A one-dimensional cluster A₃BC with contact forces

The real line holds three bosons A of mass 5, one particle B of mass 4 and one particle C of mass 2. H = Σpᵢ²/2mᵢ + Σgᵢⱼδ(xᵢ − xⱼ) over ten pairs (ħ = 1), where g(AA) = −2, g(AB) = −3, g(AC) = −1 and g(BC) = 0. Is A₃BC stable, and where is the bottom E of its spectrum?

Decimal bounds, including those on the margin of stability, are rounded outwards (lower ones down, upper ones up). Percentages come from the printed bounds.

A pair of reduced mass μ has the cusp exp(−κ|x|), with κ = −μg: κ(AA) = 2 × 5/2 = 5, κ(AB) = 3 × 20/9 = 20/3, κ(AC) = 1 × 10/7 = 10/7 and κ(BC) = 0 × 4/3 = 0. So A₂ is bound at −½ × 5 × 2 = −5, AB is bound at −½ × 20/3 × 3 = −10 and AC is bound at −½ × 10/7 × 1 = −5/7.

Hall–Post: the internal kinetic energy is the sum of the pairs' relative ones with weights (mᵢ + mⱼ)/21, and each weight divides that pair's energy. That gives E ≥ −3 × 5/(10/21) − 3 × 10/(3/7) − 3 × (5/7)/(1/3) = −1511/14 ≥ −107.9286.

Barta: E is at least the least Hψ/ψ of any positive ψ. The product ψ of the ten cusps cancels every δ, and decays in each gap at the rate a = Σκ of the pairs spanning it. With vᵢ = −∂ᵢ ln ψ/mᵢ, the ten orderings up to reflection have
ordering | a | v | Hψ/ψ = −Σ½mv² | probability
AAABC | 380/21, 550/21, 170/7, 30/7 | −76/21, −34/21, 8/21, 5, 15/7 | −13855/147 | 0.1589
AAACB | 380/21, 550/21, 170/7, 20 | −76/21, −34/21, 8/21, 15/7, 5 | −13855/147 | 0.0340
AABAC | 380/21, 550/21, 410/21, 30/7 | −76/21, −34/21, 5/3, 64/21, 15/7 | −32045/441 | 0.1976
AABCA | 380/21, 550/21, 410/21, 380/21 | −76/21, −34/21, 5/3, 5/7, 76/21 | −34445/441 | 0.0468
AACAB | 380/21, 550/21, 520/21, 20 | −76/21, −34/21, 5/7, 20/21, 5 | −13535/147 | 0.0334
AACBA | 380/21, 550/21, 520/21, 380/21 | −76/21, −34/21, 5/7, 5/3, 76/21 | −34445/441 | 0.0369
ABAAC | 380/21, 520/21, 410/21, 30/7 | −76/21, −5/3, 22/21, 64/21, 15/7 | −30365/441 | 0.2090
ABACA | 380/21, 520/21, 410/21, 380/21 | −76/21, −5/3, 22/21, 5/7, 76/21 | −32765/441 | 0.0495
ACAAB | 380/21, 410/21, 520/21, 20 | −76/21, −5/7, −22/21, 20/21, 5 | −4325/49 | 0.0448
BAAAC | 20, 520/21, 410/21, 30/7 | −5, −20/21, 22/21, 64/21, 15/7 | −12175/147 | 0.1891
The least value, in AAABC and AAACB, proves E ≥ −13855/147 ≥ −94.2518. The probabilities go as 1/Πa, and averaging with their unrounded values gives E ≤ −79.8365.

The v need not be a gradient. Squaring ∂ᵢ + mᵢvᵢ proves E ≥ −max Σ½mv² whenever the separation speeds of two neighbours, before and after their exchange, add up to at least −2g: 4 for AA, 6 for AB, 2 for AC and 0 for BC. The optimum rounds to this, with v reversed and negated in mirror images.
ordering | v | Σ½mv²
AAABC | −3.47, −1.47, 0.53, 4.45, 2.12 | 80.30615
AAACB | −3.47, −1.47, 0.53, 2.12, 4.45 | 80.30615
AABAC | −3.72, −1.72, 1.31, 3.39, 2.47 | 80.25535
AABCA | −3.65, −1.65, 1.66, 0.76, 3.68 | 80.0573
AACAB | −3.46, −1.46, 0.59, 1, 4.6 | 80.4261
AACBA | −3.61, −1.61, 0.54, 1.44, 3.84 | 80.3633
ABAAC | −3.94, −1.78, 1.19, 3.19, 2.5 | 80.3763
ABACA | −3.9, −1.57, 1.12, 0.97, 3.66 | 80.5207
ACAAB | −3.47, −0.92, −0.97, 1.03, 4.7 | 80.13315
BAAAC | −4.87, −1.03, 0.97, 2.97, 2.42 | 80.34695
In BAAAC, for instance, BA has 3.84 + 2.16 = 6 with ABAAC, AA has 2 × 2 = 4 and AC has −0.55 + 2.55 = 2 with BAACA. Hence E ≥ −80.5207.

For an upper bound, let the rate in a gap depend freely on the two groups that it separates: a = 18.4 for A–A₂BC, 19.4 for B–A₃C, 4.7 for C–A₃B, 26.1 for A₂–ABC, 25.2 for AB–A₂C, 20.3 for AC–A₂B and 23.1 for BC–A₃.
ordering | probability, rounded to sum to 1 | v | Σ½mv² | contacts Σga
AAABC | 0.1664 | −3.68, −1.54, 0.6, 4.6, 2.35 | 88.53 | −36.8 − 52.2 − 69.3 = −158.3
AAACB | 0.0403 | −3.68, −1.54, 0.6, 1.85, 4.85 | 91.15 | −36.8 − 52.2 − 23.1 = −112.1
AABAC | 0.1893 | −3.68, −1.54, 1.45, 3.12, 2.35 | 73.85 | −36.8 − 78.3 − 60.9 − 4.7 = −180.7
AABCA | 0.0484 | −3.68, −1.54, 1.45, 0.95, 3.68 | 78.75 | −36.8 − 78.3 − 18.4 = −133.5
AACAB | 0.0369 | −3.68, −1.54, 0.45, 1.16, 4.85 | 90.40 | −36.8 − 26.1 − 25.2 − 58.2 = −146.3
AACBA | 0.0390 | −3.68, −1.54, 0.45, 1.7, 3.68 | 79.62 | −36.8 − 26.1 − 55.2 = −118.1
ABAAC | 0.1961 | −3.68, −1.7, 0.98, 3.12, 2.35 | 71.90 | −55.2 − 75.6 − 40.6 − 4.7 = −176.1
ABACA | 0.0501 | −3.68, −1.7, 0.98, 0.95, 3.68 | 76.80 | −55.2 − 75.6 − 20.3 − 18.4 = −169.5
ACAAB | 0.0475 | −3.68, −0.95, −0.98, 1.16, 4.85 | 87.57 | −18.4 − 20.3 − 50.4 − 58.2 = −147.3
BAAAC | 0.1860 | −4.85, −1.16, 0.98, 3.12, 2.35 | 82.67 | −58.2 − 50.4 − 40.6 − 4.7 = −153.9
The unrounded entries give E ≤ −80.0616, and sums of 3, 8 and 24 such functions, with identical particles told apart and then symmetrized, give −80.0911, −80.1313 and −80.1563 (4.1 s).

Against E ≤ −80.1563, relative gaps are 35% for Hall–Post, 18% for Barta and 0.20% for the unrounded v, whose bound is −80.3140 (30 ms). Uncertified, the optimum's multipliers (and the trial state) give probability 0.183 (0.192) to ABAAC, 0.181 (0.187) to AABAC and 0.185 (0.184) to BAAAC, the trial state's three likeliest orderings, while ⟨δ⟩ is 9.42 (9.49) for AA, 10.31 (10.24) for AB, 3.76 (3.76) for AC and 3.46 (3.51) for BC.

The same bound on the fragments gives thresholds of at least −74.0385 for C + A₃B, at least −35.9652 for A + A₂BC, at least −33.7463 for AC + A₂B, at least −25.6617 for B + A₃C, −20 for BC + A₃, at least −17.6019 for AB + A₂C and at least −15.8095 for A₂ + ABC. So A₃BC is stable, by at least 6.1178, or about 7.6% of |E|.